Free energy of the spin-½ Heisenberg ferromagnet on the square-kagome lattice at T = 5

The infinite square-kagome lattice has sites A to F in each cell (x,y). The bonds are A–B, A–C, A–D, A–F(0,−1), B–C(1,0), B–E, B–F(0,−1), C–D, C–E(−1,0), D–E, D–F, E–F and their translates, where a bare letter means cell 0. Each site has Pauli matrices σ = (X, Y, Z), and H is the sum of −σᵢ·σⱼ over bonds. Bound f = −T ln tr e^(−H/T) per site.

Bounds are rounded outwards (lower ones down, upper ones up). Gaps and their scale Δ come from the printed numbers, and Δ is rounded up.

Cover the lattice with copies of a tile of N sites. The product of their Gibbs states gives Nf ≤ −T ln tr e^(−H_tile/T) + ⟨cut bonds⟩ (Gibbs–Bogoliubov). For a lower bound, put bonds related by H's symmetries in one class, and divide each coupling in the tile by the share of its class that the tiles keep. H is then the mean of that tiling's symmetric images, and as f is concave in H, Nf is at least the scaled tile's free energy.

The tile 1 = A, 2 = B, 3 = C, 4 = D, 5 = E, 6 = F has these levels.
total spin 0: the characteristic polynomial has the factor E³ − 12E² + 12E + 96, and the levels are −2.211, 6 − 2√2, 4.447, 6 + 2√2, 9.764
total spin 1: −3.075, −2.511, 0.301, 0.861, 2.978, 3.792, 5.795, 7.289, 8.570
total spin 2: −3 − √5, −1 − √13, −3 + √5, 0, −1 + √13
total spin 3: −8
With them unrounded, the trace is 7e^(8/5) + 5e^(1.05) + 5e^(0.92) + 3e^(0.61) + 3e^(0.50) + … ≈ 99.18, and the cut bonds average zero, so f ≤ −3.8307. Scaling 1–3, 3–4, 4–6, 5–6 by 2 makes the trace 7e^(12/5) + 10e^(8/5) + 3e^(1.25) + e^(0.91) + 3e^(0.89) + … ≈ 168.42, so f ≥ −4.2721.

These are the bounds from the most compact tiles found, with times that leave out that search.
N | bonds kept | f ≥ | f ≤ | time
6 | 8 of 12 | −4.2721 | −3.8307 | 0.03 s
12 | 18 of 24 | −4.1681 | −3.8814 | 2 s

Now order the sites by y, then x, then letter. Give each a shield, a few earlier sites, and let h be its bonds to earlier sites. By strong subadditivity, f is at least the mean over sites of ⟨h⟩ − T[S(site and shield) − S(shield)]. Each term alone is at least −T ln λmax(R), where R is e^(−h/T) traced over the site.
A has the earlier neighbour F(0,−1), and R = 2.107. Its shield then grows by B(−1,0), E(−1,0), F(1,−1), F(−1,0).
B has the earlier neighbours A, F(0,−1), and R has eigenvalues 2.000, 2.289 (×3). Its shield then grows by F(1,−1), B(−1,0), E(−1,0).
C has the earlier neighbours A, E(−1,0), B(−1,0), and R has eigenvalues 2.107 (×4), 2.554 (×4). Its shield then grows by B, F(1,−1).
D has the earlier neighbours C, A, and R has eigenvalues 2.000, 2.289 (×3). Its shield then grows by B, F(1,−1), F(−1,0).
E has the earlier neighbours D, B, and R has eigenvalues 2.000, 2.289 (×3). Its shield then grows by F(1,−1), F(−1,0), F(2,−1).
F has the earlier neighbours E, D, and R has eigenvalues 2.000, 2.289 (×3). Its shield then grows by F(−1,0), F(1,−1), F(−2,0).
So −(5/6) ln(2.107 × 2.289 × 2.554 × 2.289 × 2.289 × 2.289) gives f ≥ −4.17. The Markov entropy decomposition instead minimizes that mean over density matrices that agree wherever their images under H's symmetries overlap, with shields grown to k sites. Its gap to the best tiling's f ≤ −3.8814 is given relative to Δ = 0.566, the most that the best lower bound lets f lie below −T ln 2.
k | unknown averages | f ≥ | gap/Δ | time
1 | 9 | −4.1015 | 39% | 0.3 s
2 | 10 | −4.0831 | 36% | 0.3 s
3 | 31 | −4.0353 | 27% | 0.2 s
4 | 122 | −4.0310 | 26% | 0.7 s
5 | 485 | −4.0308 | 26% | 3 s

These are some uncertified averages in the density matrices that attain those bounds, with a dash where none of them holds the sites.
average | k = 1 | k = 2 | k = 5
⟨XX⟩ on A, B | 0.204 | 0.198 | 0.180
⟨XX⟩ on A, C | 0.198 | 0.191 | 0.176
⟨ZZ⟩ on A, B(−1,0) | 0.299 | 0.104 | 0.042
⟨ZZ⟩ on F(0,−1), B(−1,0) | – | 0.243 | 0.007
⟨ZZ⟩ on A, E(−1,0) | 0.299 | 0.316 | 0.042
⟨ZZ⟩ on D, B | 0.333 | 0.333 | 0.079

For comparison, the high-temperature series −T ln 2 − 3T⁻¹ + 8T⁻³ is no bound. It is set beside the bounds on f here.
T | k = 4 ≥ | tiles ≤ | series
20 | −14.013 | −13.974 | −14.012
10 | −7.227 | −7.151 | −7.223
5 | −4.031 | −3.881 | −4.002
5/2 | −2.712 | −2.436 | −2.421
5/4 | −2.267 | −1.868 | 0.830